Intensity-dependent Rabi model: can a converged truncation be trusted?

A doublet (σz = ±1, σ₊ = σ₋† = |↑⟩⟨↓|) couples to an untruncated oscillator a. In units of a's quantum,
H = a†a + 6σz + 0.52(a√(a†a) + √(a†a)a†)(σ₊ + σ₋).
Among the states that H connects to |0,↓⟩ (no quanta), the lowest level seems to settle when a few are kept. Is that plateau the sector's ground energy?

Bounds are rounded outwards (lower ones down, upper ones up).

a√(a†a)σ₊ annihilates |0,↓⟩, and √(a†a)a†σ₊ and √(a†a)a†σ₋ alternately generate |0,↓⟩, |1,↑⟩, |2,↓⟩, |3,↑⟩, |4,↓⟩, …. In this chain d(n) = ⟨n|H|n⟩ and β(n) = ⟨n−1|H|n⟩², counting sites from 0.
|2j,↓⟩: d(2j) = 2j − 6, β(2j) = 0.2704(2j)².
|2j+1,↑⟩: d(2j+1) = (2j+1) + 6 = 2j + 7, β(2j+1) = 0.2704(2j+1)².
Thus d = −6, 7, −4, 9, −2, 11, 0, 13, … and β = 0, 0.2704, 1.0816, 2.4336, 4.3264, 6.76, 9.7344, 13.2496, ….

Cut after sites 1, 2, 3, 4, 6 and 8, the chain gives the upper bounds −6.02076682, −6.02165513, −6.02173607, −6.02174293, −6.02174386 and −6.02174387.

Further along, a flat wave of alternating sign has about this energy:
n | (d(n) + d(n+1))/2 | β(n+1) | β(n+2) | mean d minus both √β
4 | 4.5 | 6.76 | 9.7344 | −1.22
20 | 20.5 | 119.2464 | 130.8736 | −1.86
100 | 100.5 | 2758.3504 | 2813.2416 | −5.06
400 | 400.5 | 43480.5904 | 43697.7216 | −17.1
2000 | 2000.5 | 1082681.8704 | 1083764.2816 | −81.1

Far out, d grows as 2j and √β as 1.04j. Put the amplitudes 1, −1, … on the 40 sites from n = 2j, which have 39 links between them. The energy is (Σd − 2Σ√β)/40:
j | Σd | Σ√β ≥ | energy ≤
50 | 4780 | 2433.6 | −2.1
250 | 20780 | 10545.6 | −7.7
500 | 40780 | 20685.6 | −14.7
1000 | 80780 | 40965.6 | −28.7
5000 | 400780 | 203205.6 | −140.7
Its leading term is (2 − 78·1.04/40)j ≈ −0.0280j, which tends to −∞. So H has no lower bound in this sector, and −6.02174387 is not a ground-state energy.

Longer cuts give −6.02174387 after site 120, −7.39 after site 200 and −15 after site 400.